Kerr modes with frequency doubling on an open chain of five sites

The a are boson annihilation operators, with no limit on the numbers n = a†a. Enclose the lowest eigenvalue E₀ of
  (a) H = 2a₁†a₁ − 8a₂†a₂ + 2a₃†a₃ − 8a₄†a₄ + 2a₅†a₅ + 2a₁†²a₁² + 3a₂†²a₂² + 3a₃†²a₃² + 3a₄†²a₄² + 2a₅†²a₅² − (4a₁² + 6a₂² + 6a₃² + 6a₄² + 4a₅² + 4a₂†²a₁ + 4a₃†²a₂ + 4a₄†²a₃ + 4a₅†²a₄ + h.c.)
  (b) H = 2a₁†a₁ − 8a₂†a₂ − 8a₄†a₄ + 2a₅†a₅ + 3a₁†²a₁² + a₂†²a₂² + a₃†²a₃² + a₄†²a₄² + 3a₅†²a₅² − (12a₁² + 4a₂² + 6a₃² + 4a₄² + 12a₅² + a₂†²a₁ + a₃†²a₂ + a₄†²a₃ + a₅†²a₄ + h.c.)
  (c) H = −2a₁†a₁ − 2a₂†a₂ − 2a₃†a₃ − 2a₄†a₄ − 2a₅†a₅ + a₁†²a₁² + a₂†²a₂² + 3a₃†²a₃² + a₄†²a₄² + a₅†²a₅² − (2a₁² + 2a₂² + 3a₃² + 2a₄² + 2a₅² + a₂†²a₁ + a₃†²a₂ + a₄†²a₃ + a₅†²a₄ + h.c.)

Bounds are rounded outwards (lower ones down, upper ones up). Percentages come from the rounded numbers as printed.

(a) With |A|² = A†A, put each term that changes the n's into a square:
  |4a₁ − a₂²|² = 16a₁†a₁ + a₂†²a₂² − (4a₂†²a₁ + h.c.)
  (4/3)|3a₂ − a₃²|² = 12a₂†a₂ + (4/3)a₃†²a₃² − (4a₃†²a₂ + h.c.)
  (4/3)|3a₃ − a₄²|² = 12a₃†a₃ + (4/3)a₄†²a₄² − (4a₄†²a₃ + h.c.)
  (4/3)|3a₄ − a₅²|² = 12a₄†a₄ + (4/3)a₅†²a₅² − (4a₅†²a₄ + h.c.)
  (4/5)|−5 + a₁²|² = 20 + (4/5)a₁†²a₁² − (4a₁² + h.c.)
  (3/4)|−8 + a₂²|² = 48 + (3/4)a₂†²a₂² − (6a₂² + h.c.)
  (6/7)|−7 + a₃²|² = 42 + (6/7)a₃†²a₃² − (6a₃² + h.c.)
  (2/3)|−9 + a₄²|² = 54 + (2/3)a₄†²a₄² − (6a₄² + h.c.)
  (2/3)|−6 + a₅²|² = 24 + (2/3)a₅†²a₅² − (4a₅² + h.c.)
Since a†²a² = n(n − 1), what is left is −188 and a function of each whole number n:
  (6/5)n₁(n₁ − 1) − 14n₁ ≥ −48, at n₁ = 6
  (5/4)n₂(n₂ − 1) − 20n₂ ≥ −90, at n₂ = 8
  (17/21)n₃(n₃ − 1) − 10n₃ ≥ −36, at n₃ = 7
  n₄(n₄ − 1) − 20n₄ ≥ −110, at n₄ = 10
  2n₅ ≥ 0, at n₅ = 0
The squares are nonnegative, so adding all this gives E₀ ≥ −472.

For an upper bound, take coherent states with α = (2.2, 2.8, 2.8, 3, 2.8), which replace each a and a† by its α. Then ⟨H⟩ = 2·4.84 − 8·7.84 + 2·7.84 − 8·9 + 2·7.84 + 2·23.4256 + 3·61.4656 + 3·61.4656 + 3·81 + 2·61.4656 − 8·4.84 − 12·7.84 − 12·7.84 − 12·9 − 8·7.84 − 8·17.248 − 8·21.952 − 8·25.2 − 8·23.52 = −413.064.

Hence −472 ≤ E₀ ≤ −413.064, a gap of 14% of the trial energy's depth below the vacuum (at 0).

(b) Take
  (1/6)|6a₁ − a₂²|² = 6a₁†a₁ + (1/6)a₂†²a₂² − (a₂†²a₁ + h.c.)
  (1/4)|4a₂ − a₃²|² = 4a₂†a₂ + (1/4)a₃†²a₃² − (a₃†²a₂ + h.c.)
  (1/4)|4a₃ − a₄²|² = 4a₃†a₃ + (1/4)a₄†²a₄² − (a₄†²a₃ + h.c.)
  (1/2)|2a₄ − a₅²|² = 2a₄†a₄ + (1/2)a₅†²a₅² − (a₅†²a₄ + h.c.)
  (12/5)|−5 + a₁²|² = 60 + (12/5)a₁†²a₁² − (12a₁² + h.c.)
  (1/3)|−12 + a₂²|² = 48 + (1/3)a₂†²a₂² − (4a₂² + h.c.)
  (6/11)|−11 + a₃²|² = 66 + (6/11)a₃†²a₃² − (6a₃² + h.c.)
  (1/3)|−12 + a₄²|² = 48 + (1/3)a₄†²a₄² − (4a₄² + h.c.)
  (12/5)|−5 + a₅²|² = 60 + (12/5)a₅†²a₅² − (12a₅² + h.c.)
What is left is −282 and
  (3/5)n₁(n₁ − 1) − 4n₁ ≥ −44/5, at n₁ = 4
  (1/2)n₂(n₂ − 1) − 12n₂ ≥ −78, at n₂ = 12
  (9/44)n₃(n₃ − 1) − 4n₃ ≥ −475/22, at n₃ = 10
  (5/12)n₄(n₄ − 1) − 10n₄ ≥ −65, at n₄ = 12
  (1/10)n₅(n₅ − 1) + 2n₅ ≥ 0, at n₅ = 0
So E₀ ≥ −455.3910.

For an upper bound, take coherent states with α = (2, 3.5, 3.5, 3.5, 2). Then ⟨H⟩ = 2·4 − 8·12.25 − 8·12.25 + 2·4 + 3·16 + 150.0625 + 150.0625 + 150.0625 + 3·16 − 24·4 − 8·12.25 − 12·12.25 − 8·12.25 − 24·4 − 2·24.5 − 2·42.875 − 2·42.875 − 2·14 = −417.3125.

Hence −455.3910 ≤ E₀ ≤ −417.3125, a gap of 9.1% of the trial energy's depth below the vacuum (at 0).

(c) Take
  (1/3)|3a₁ − a₂²|² = 3a₁†a₁ + (1/3)a₂†²a₂² − (a₂†²a₁ + h.c.)
  |a₂ − a₃²|² = a₂†a₂ + a₃†²a₃² − (a₃†²a₂ + h.c.)
  (1/3)|3a₃ − a₄²|² = 3a₃†a₃ + (1/3)a₄†²a₄² − (a₄†²a₃ + h.c.)
  (1/2)|2a₄ − a₅²|² = 2a₄†a₄ + (1/2)a₅†²a₅² − (a₅†²a₄ + h.c.)
  (1/2)|−4 + a₁²|² = 8 + (1/2)a₁†²a₁² − (2a₁² + h.c.)
  (2/5)|−5 + a₂²|² = 10 + (2/5)a₂†²a₂² − (2a₂² + h.c.)
  |−3 + a₃²|² = 9 + a₃†²a₃² − (3a₃² + h.c.)
  (1/3)|−6 + a₄²|² = 12 + (1/3)a₄†²a₄² − (2a₄² + h.c.)
  (1/3)|−6 + a₅²|² = 12 + (1/3)a₅†²a₅² − (2a₅² + h.c.)
What is left is −51 and
  (1/2)n₁(n₁ − 1) − 5n₁ ≥ −15, at n₁ = 5
  (4/15)n₂(n₂ − 1) − 3n₂ ≥ −10, at n₂ = 6
  n₃(n₃ − 1) − 5n₃ ≥ −9, at n₃ = 3
  (1/3)n₄(n₄ − 1) − 4n₄ ≥ −14, at n₄ = 6
  (1/6)n₅(n₅ − 1) − 2n₅ ≥ −7, at n₅ = 6
So E₀ ≥ −106.

For an upper bound, take coherent states with α = (2, 2.4, 1.6, 2.4, 2.4). Then ⟨H⟩ = −2·4 − 2·5.76 − 2·2.56 − 2·5.76 − 2·5.76 + 16 + 33.1776 + 3·6.5536 + 33.1776 + 33.1776 − 4·4 − 4·5.76 − 6·2.56 − 4·5.76 − 4·5.76 − 2·11.52 − 2·6.144 − 2·9.216 − 2·13.824 = −94.3744.

Hence −106 ≤ E₀ ≤ −94.3744, a gap of 12% of the trial energy's depth below the vacuum (at 0).